Boundary terms in a cluster bound for the t–J–V model on the frustrated diamond chain at n = 7/9

Spin-½ electrons move on an infinite one-dimensional lattice with sites A, B and C in each cell, and the operators c are projected so that no site is doubly occupied. Each cell's bonds, with the far end's cell offset in brackets, are of two types:
  α (sides): A–B, A–C, B–A(1), C–A(1), with t = 1, V = 2, J = 0.2
  β (short diagonals): B–C, with t = 0.8, V = 1.6, J = 0.13
Coordination numbers are 4 for A, and 3 for B and C.

  H = Σ_bonds [−t T_ij + V n_i n_j + J(S_i·S_j − (1/4) n_i n_j)],

with T_ij = Σ_σ (c†_iσ c_jσ + h.c.), n_i = n_i↑ + n_i↓ and S_i the spin at i. There are n = 7/9 electrons per site, or 7/3 per cell, and e is the ground-state energy per site.

Take the cluster A0 B0 C0 A1 B1 C1 A2 B2, with sites numbered 1 to 8 in that order. Sites are named by position, so B1 is site B of cell 1. Which equalities between the means of equivalent operators raise its lower bound on e most, starting from equal weights?

Bounds are rounded outwards (lower ones down, upper ones up). Gaps and percentages come from the printed numbers.

Averaging a ground state over the lattice's symmetries keeps its energy and gives equivalent terms equal means. The equivalent sites are B ~ C. So if a cluster operator h has the same total coefficient, for each type of term, as one cell of H − μ Σ n_i, then 3e − (7/3)μ = ⟨h⟩, which is at least the lowest level λ of h over all sectors of particle number and Sᶻ. Each bound has its own best μ, and a cluster's means refer to a mixture of the lowest states of h with the right density. The cluster has the bonds α 12 13 24 34 45 46 57 67 78, β 23 56. Equal weights give
  h = −(4/9)(T_12 + T_13 + T_24 + T_34 + T_45 + T_46 + T_57 + T_67 + T_78) − 0.4(T_23 + T_56) + (4/45)(S_1·S_2 + S_1·S_3 + S_2·S_4 + S_3·S_4 + S_4·S_5 + S_4·S_6 + S_5·S_7 + S_6·S_7 + S_7·S_8) + (13/15)(n_1 n_2 + n_1 n_3 + n_2 n_4 + n_3 n_4 + n_4 n_5 + n_4 n_6 + n_5 n_7 + n_6 n_7 + n_7 n_8) + 0.065(S_2·S_3 + S_5·S_6) + (627/800)(n_2 n_3 + n_5 n_6) − μ[(1/3)(n_1 + n_4 + n_7) + 0.4(n_2 + n_3 + n_5 + n_6 + n_8)],
and e ≥ 0.7958 at μ ≈ 8.51. The largest sector has 560 states. Some of the means that should agree are (uncertified)
  T_12 0.031, T_13 0.031, T_24 0.509, T_34 0.509, T_45 0.303, T_46 0.303, T_57 0.498, T_67 0.498, T_78 0.241;
  S_1·S_2 −0.010, S_1·S_3 −0.010, S_2·S_4 −0.065, S_3·S_4 −0.065, S_4·S_5 −0.021, S_4·S_6 −0.021, S_5·S_7 −0.063, S_6·S_7 −0.063, S_7·S_8 −0.074;
  n_1 n_2 0.902, n_1 n_3 0.902, n_2 n_4 0.155, n_3 n_4 0.155, n_4 n_5 0.185, n_4 n_6 0.185, n_5 n_7 0.189, n_6 n_7 0.189, n_7 n_8 0.267;
  T_23 0.180, T_56 0.219;
  S_2·S_3 −0.615, S_5·S_6 −0.580;
  n_2 n_3 0.820, n_5 n_6 0.773;
  n_1 0.992, n_4 0.243, n_7 0.288;
  n_2 0.910, n_3 0.910, n_5 0.882, n_6 0.882, n_8 0.980.

Upper bounds come from trial states. Uncorrelated sites, filled at random, have energy about 1.8889. A Fermi sea with one fixed spin direction on each site (a net spin of 0.39 per site) gives e ≤ 1.1746. Matrix-product states of bond dimension 16 and 40 give e ≤ 1.0428 and 1.0421. A gap is the distance from a lower bound to 1.0421, relative to the energy 1.8889 − 1.0421 = 0.8468 gained over the uncorrelated sites.

If operators F and G are equivalent in the lattice, a multiple of F − G may be added to h, and the best one forces ⟨F⟩ = ⟨G⟩. We write S_ij = ½ c†_i σ c_j + h.c. (σ being the Pauli matrices). For the five types of operator whose means disagree most, among simple ones on up to three orbitals, imposing just the most violated relation gives
  n_1 − n_4, with mean 0.749: e ≥ 0.9311;
  n_1 n_2 − n_3 n_4, with mean 0.747: e ≥ 0.8892;
  n_1 n_2 n_3 − n_2 n_3 n_4, with mean 0.746: e ≥ 0.9191;
  n_1 n_5 − n_4 n_8, with mean 0.637: e ≥ 0.8873;
  n_1 n_2 n_5 − n_3 n_6 n_7, with mean 0.629: e ≥ 0.8593.
Each step below makes such trials and keeps the best, reoptimizing all coefficients. An arrow is a translation, and ~ another symmetry.
step | F | G | their sites | ⟨F⟩, ⟨G⟩ before | both after | lower bound | its rise as a share of the starting gap
1 | n_1 | n_4 | A0 → A1 | 0.992, 0.243 | 0.653 | 0.9311 | 55%
2 | n_8 T_57 | n_5 T_78 | B2 B1 A2 ~ B1 A2 B2 | 0.464, 0.131 | 0.208 | 0.9477 | 6.7%
3 | n_8 T_67 | n_6 T_78 | B2 C1 A2 ~ C1 A2 B2 | 0.498, 0.208 | 0.322 | 0.9615 | 5.6%
4 | S_8·S_47 | S_5·S_14 | B2 A1 A2 → B1 A0 A1 | 0.280, 0.014 | 0.068 | 0.9659 | 1.8%
5 | n_4 n_8 | n_3 n_7 | A1 B2 ~ C0 A2 | 0.612, 0.382 | 0.536 | 0.9698 | 1.6%
6 | T_12 | T_57 | A0 B0 ~ B1 A2 | 0.449, 0.265 | 0.305 | 0.9763 | 2.6%
7 | n_7 n_8 | n_1 n_3 | A2 B2 ~ A0 C0 | 0.548, 0.403 | 0.483 | 0.9857 | 3.8%
8 | n_2 T_47 | n_6 T_14 | B0 A1 A2 ~ C1 A0 A1 | −0.256, −0.396 | −0.309 | 0.9878 | 0.9%
9 | n_3 T_24 | n_2 T_34 | C0 B0 A1 ~ B0 C0 A1 | 0.395, 0.285 | 0.321 | 0.9896 | 0.7%

At step 7 the largest mismatch, 0.204 between S_5·S_7 and S_7·S_8, would have gained 0.0021, against 0.0094 for the one kept. Steps 2, 3, 4, 5, 8 and 9 bring in operators that h did not contain. Rounded to three decimals, the final certificate, at μ = 8.444, adds to h
  1.449(n_1 − n_4) + 0.216(n_8 T_57 − n_5 T_78) + 0.13(n_8 T_67 − n_6 T_78) + 0.083(S_8·S_47 − S_5·S_14) + 0.698(n_4 n_8 − n_3 n_7) + 0.147(T_12 − T_57) + 0.558(n_7 n_8 − n_1 n_3) + 0.083(n_2 T_47 − n_6 T_14) + 0.093(n_3 T_24 − n_2 T_34).
With 0, 1, 2, … electrons the lowest levels are about 0.00, −5.01, −8.92, −12.14, −14.60, −16.57, −16.734, −16.733, −16.26. The proved minimum gives e ≥ [−16.7339 + 8.444 × 7/3]/3 ≥ 0.9895. Keeping more decimals of the minimum gives 0.9896.

Optimizing the weights of H's terms imposes 33 relations and gives 1.0223. Whole families add to that:
family | more relations | lower bound | share of that gap closed
+ n_i n_j | 9 | 1.0225 | 1.0%
+ n_k n_i n_j | 33 | 1.0225 | 1.0%
+ the families on up to two orbitals together | 27 | 1.0225 | 1.0%
The single families' largest mismatches at the optimized weights are n_4 n_8 0.504 against n_1 n_5 0.500; n_2 n_4 n_8 0.410 against n_2 n_7 n_8 0.406.
The families T_ij and S_i·S_j, with 18 relations in all, gain next to nothing alone and have no row. The last row took 13 s from a warm start, and the nine chosen relations reach 85% of its gain over their starting point.

The gap 0.0196 of the best bound splits among the terms of H by the difference of their uncertified means:
term | coefficient per site | mean in the bound | in the best trial state | part of the gap
T_ij on α bonds | −4/3 | 0.3473 | 0.3325 | 0.0197
S_i·S_j on α bonds | 4/15 | −0.0522 | −0.0472 | 0.0013
n_i n_j on α bonds | 2.6 | 0.4523 | 0.4480 | −0.0112
T_ij on β bonds | −4/15 | 0.2189 | 0.2059 | 0.0035
S_i·S_j on β bonds | 13/300 | −0.5828 | −0.5941 | −0.0005
n_i n_j on β bonds | 0.5225 | 0.7793 | 0.7921 | 0.0067
These approximate parts add up to 0.0195.

Result: 1.0225 ≤ e ≤ 1.0421, a gap of 2.3%. The lower bound comes from adding the family n_i n_j, by a separate certificate that is not shown. The best mean-field energy found, 1.1746, is too high by 0.1325 to 0.1521.